The Ising ferromagnet in a field on the stacked Shastry–Sutherland lattice, from its Lee–Yang zeros

The infinite stacked Shastry–Sutherland lattice has sites A, B, C and D in each cell (r₁,r₂,r₃). The bonds are A–A(0,0,1), A–B, A–B(1,0,0), A–C, A–C(0,−1,0), A–D(1,−1,0), B–B(0,0,1), B–C, B–D, B–D(0,−1,0), C–C(0,0,1), C–D, C–D(1,0,0), D–D(0,0,1) and their translates, where a bare letter means cell 0. Relative to all spins up, each bond of unlike spins has weight u = e^(−2βJ) = 2/3, and each down spin z = e^(−2βh) = 1/4. Bound p = lim (ln Z)/N per site.

Bounds, including that on the zeros' angle, are rounded outwards (lower ones down, upper ones up). Gaps come from the printed numbers.

By Lee and Yang all zeros lie at z = e^(iθ), so p is the mean of g(x) = ½ ln(9/16 + (1/4)x) over x = 2 − 2cos θ in [0, 4], and g's derivatives alternate in sign. The cluster expansion p = Σ bₖzᵏ gives cₖ = ⟨cos kθ⟩ = −k bₖ, and then ⟨x⟩ = 2 − 2c₁, ⟨x²⟩ = 6 − 8c₁ + 2c₂, and so on.

A cell has four sites of coordination 7, 14 bonds, four triangles and 14 four-rings. Expanding the density of down spins on Weitz's tree of self-avoiding walks gives:
b₁ = u⁷, so c₁ = −128/2187
b₂ = (7/2)u¹² − 4u¹⁴, so c₂ ≈ −0.02655
b₃ = u¹⁵ + 18u¹⁷ − 46u¹⁹ + (82/3)u²¹, so c₃ ≈ −0.01585
b₄ = (1/2)u¹⁸ + 16u²⁰ + 86u²² − (1779/4)u²⁴ + (1151/2)u²⁶ − (467/2)u²⁸, so c₄ ≈ −0.01072
b₅ = 19u²³ + 153u²⁵ + 202u²⁷ − 3740u²⁹ + 8410u³¹ − 7301u³³ + (11286/5)u³⁵, so c₅ ≈ −0.007793
b₆ = u²⁴ + 14u²⁶ + (605/2)u²⁸ + 906u³⁰ − 2290u³² − 25862u³⁴ + (301682/3)u³⁶ − 144418u³⁸ + 94395u⁴⁰ − (70828/3)u⁴², so c₆ ≈ −0.005975

For k = 0, 1, …, the moments mₖ = ⟨xᵏ⟩ begin 1, 4630/2187, then about 6.41513, 21.4690, 75.3006, 271.438. The means of (4 − x)xᵏ begin 4118/2187, then about 2.05310, 4.19155, 10.5753, 29.7645. These means, and the rules and series below, use the unrounded cₖ.

A Gauss, Radau or Lobatto rule replaces the spectrum by a few weighted nodes with the same moments up to order K, fixing none, one or both ends of x's range as nodes. The others are the roots of a polynomial that is orthogonal under the weight which vanishes at those ends. The rule integrates a Hermite interpolant of g, whose remainder has one sign, so rules with a node at 0 give lower bounds and the others upper bounds.
K = 1: Lobatto gives 0.4707 g(0) + 0.5293 g(4) ≈ −0.1354 + 0.1181, so p ≥ −0.018.
   Gauss gives g(2.117), so p ≤ 0.044.
K = 2: Radau gives 0.3014 g(0) + 0.6986 g(3.030) ≈ −0.087 + 0.097, so p ≥ 0.010.
   Radau gives 0.6471 g(1.090) + 0.3529 g(4) ≈ −0.058 + 0.079, so p ≤ 0.021.
K = 3: Lobatto gives 0.21933 g(0) + 0.513496 g(2.04158) + 0.2672 g(4) ≈ −0.06310 + 0.01806 + 0.05962, so p ≥ 0.0145.
   Gauss, from the roots of x² − 4.08016x + 2.22280, gives 0.4724 g(0.6476) + 0.52764 g(3.4326) ≈ −0.07615 + 0.09263, so p ≤ 0.0165.
K = 4: Radau, from the roots of x² − 5.047429x + 5.153828, gives 0.17138 g(0) + 0.40258 g(1.4213) + 0.4260372 g(3.626124) ≈ −0.049303 − 0.017260 + 0.081928, so p ≥ 0.01536.
   Radau, from the roots of x² − 3.074836x + 1.126630, gives 0.36922 g(0.42520) + 0.4169600 g(2.649634) + 0.213817 g(4) ≈ −0.074263 + 0.042294 + 0.047712, so p ≤ 0.01575.

Gaps are relative to the last row's midpoint, p ≈ 0.0156.
K | p ≥ | p ≤ | gap/p
5 | 0.015516 | 0.015596 | 0.51%
6 | 0.015547 | 0.015565 | 0.12%
7 | 0.0155544 | 0.0155582 | 0.024%
These rules and 7 exact moments took 1 s. Up to K = 1 the lower rules don't beat the trivial p ≥ 0. The cluster expansion begins with about 0.01463 + 0.0008296 + 8.254×10⁻⁵ + 1.047×10⁻⁵ ≈ 0.01555. Over a range of z, until the bounds grow wide, K = 7 gives:
z | p ≥ | p ≤
1/10 | 0.005991 | 0.005992
1/4 | 0.015554 | 0.015559
1/2 | 0.03302 | 0.03393

The magnetization is M = ⟨(15/16)/(9/16 + (1/4)x)⟩. That function's derivatives have the opposite signs, so the K = 7 rules swap sides and give 0.966790 ≤ M ≤ 0.966850. The lowest node of the upper rule for p, x = 0.1705, proves that zeros come within 0.416 radians of z = 1.